A donor near a hard surface in a strong magnetic field

A unit charge sits at the origin, and the electron is kept to −1 < z by a hard wall, with no image forces. In effective atomic units the nonrelativistic electron has H = ½(p + A)² − 5000 − 1/r, with A = 5000(−y, x, 0), so B = 10000, and the lowest Landau level is at 0. In the 3D continuum, enclose E, the second level with L_z = −1.

Bounds, including those on constants and percentages, are rounded outwards (lower ones down, upper ones up), as are the least and greatest depths; even an exact value may get a small safety margin. Gaps and percentages come from the printed numbers.

The Landau level n costs 10000n. Let Vₙ(z) be the attraction's element between levels 0 and n. A unit charge at the origin has V₀ = √5000·[(1 − 2ζ²)g + 2ζ]/2, with ζ = √5000·|z| and g = √π exp(ζ²) erfc ζ. That peaks at ½√(5000π) ≤ 62.7, where (Vₙ/V₀)² = 1/8, 3/64 and 25/1024 for n = 1, 2, 3, and falls as 1/|z| − 0.0002/|z|³. On n ≥ 1, a computed matrix norm gives 1/r ≤ 0.73n√B, so the attraction uses at most 0.73/√10000 ≤ 0.0074 of those levels' cost. Completing the square on them puts E between the second levels of the 1D wells V₀ and
  W = V₀ + Y/0.9926,  Y = Σ Vₙχₙ over all n ≥ 1.
Freezing z gives χₙ = Vₙ/(10000n), and Schur's test allows the smoothed χₙ = (10000n + ½p_z²)⁻¹Vₙ, taken on the whole line. The table's Y is summed from unrounded Vₙ.
z | axial attraction | V₀ | V₁ | V₂ | frozen Y | smoothed Y
0 | ∞ | 62.7 | 22.2 | 14 | 0.066 | 0.048
0.005 | 200 | 57.9 | 17.8 | 9.7 | 0.039 | 0.033
0.01 | 100 | 50.0 | 12.2 | 5.4 | 0.017 | 0.017
0.02 | 50.0 | 36.8 | 5.45 | 1.6 | 0.0031 | 0.0038
0.04 | 25.0 | 22.5 | 1.43 | 0.20 | 2.1e-4 | 2.6e-4
0.1 | 10.0 | 9.81 | 0.130 | 0.0043 | 1.7e-6 | 1.8e-6
0.4 | 2.50 | 2.50 | 0.00220 | 5.0e-6 | 4.8e-10 | 4.8e-10

The nodes of u″ = −q²u, q² = 2(depth + ε), count the levels below ε. Take ε = −0.777 with the frozen W's greatest depth in each step, and ε = −0.215 with V₀'s least. Start from u(−1) = 0, and carry q and u′/u unrounded.
z | greatest | q | final u′/u | least | q | final u′/u
−1 to −0.3 | 3.34 | 2.26 | −0.0318 | 0.999 | 1.25 | 1.04
−0.3 to −0.12 | 8.23 | 3.86 | −3.27 | 3.32 | 2.49 | −0.131
−0.12 to −0.04 | 22.6 | 6.61 | −10.0 | 8.2 | 4.00 | −1.47
−0.04 to 0 | 62.8 | 11.1 | −26.9 | 22.5 | 6.68 | −3.51
0 to 0.1 | 62.8 | 11.1 | 12.7 (after a node) | 9.79 | 4.38 | −8.89
0.1 to 0.3 | 9.83 | 4.26 | 1.78 | 3.32 | 2.49 | 10.9 (after a node)
0.3 to 0.5 | 3.34 | 2.26 | 0.488 | 1.99 | 1.88 | 3.09
0.5 to 0.7 | 2.01 | 1.57 | −0.0200 | 1.42 | 1.55 | 1.58
0.7 to 0.9 | 1.43 | 1.14 | −0.287 | 1.11 | 1.34 | 0.916
0.9 to 1.1 | 1.12 | 0.828 | −0.452 | 0.908 | 1.18 | 0.534
1.1 to 1.4 | 0.911 | 0.518 | −0.617 | 0.712 | 0.997 | 0.195
1.4 to 1.8 | 0.715 | 0.352i | −0.752 | 0.555 | 0.825 | −0.0811
1.8 to 2.2 | 0.557 | 0.663i | −0.821 | 0.454 | 0.691 | −0.287
2.2 to 3.1 | 0.456 | 0.801i | −0.890 | 0.321 | 0.460 | −0.674
Beyond 3.1 the depths 0.323 and 0 add a node if u′/u < −0.953 and −0.656. With 1 and 2 nodes, −0.777 ≤ E ≤ −0.215.

With fine steps, and χ₁ to χ_N smoothed and used in the trial f(z)(|0⟩ + Σχₙ|n⟩):
N | lower | upper | gap/binding | seconds
0 | −0.391401 | −0.391325 | 0.019% | 0.3
1 | −0.391400 | −0.391334 | 0.017% | 0.4
3 | −0.391400 | −0.391335 | 0.017% | 0.4
Relative gaps use the electron's binding energy at the best upper bound, 0.391335. The adiabatic approximation, which keeps V₀ alone, has its level between −0.391389 and −0.391325. So the fine steps account for a gap of at most 0.017%, and that approximation misses at most 0.020% of the binding.

The adiabatic state has ⟨V₀⟩ ≈ 0.803, ⟨z⟩ ≈ 1.9 and √⟨z²⟩ ≈ 2.16 (uncertified), and rms distance from the axis √(4/10000) ≈ 0.0200.

Varying B:
B | lower | upper
10000 | −0.391400 | −0.391335
30000 | −0.402764 | −0.402698
70000 | −0.409977 | −0.409910
150000 | −0.415597 | −0.415529
300000 | −0.420131 | −0.420062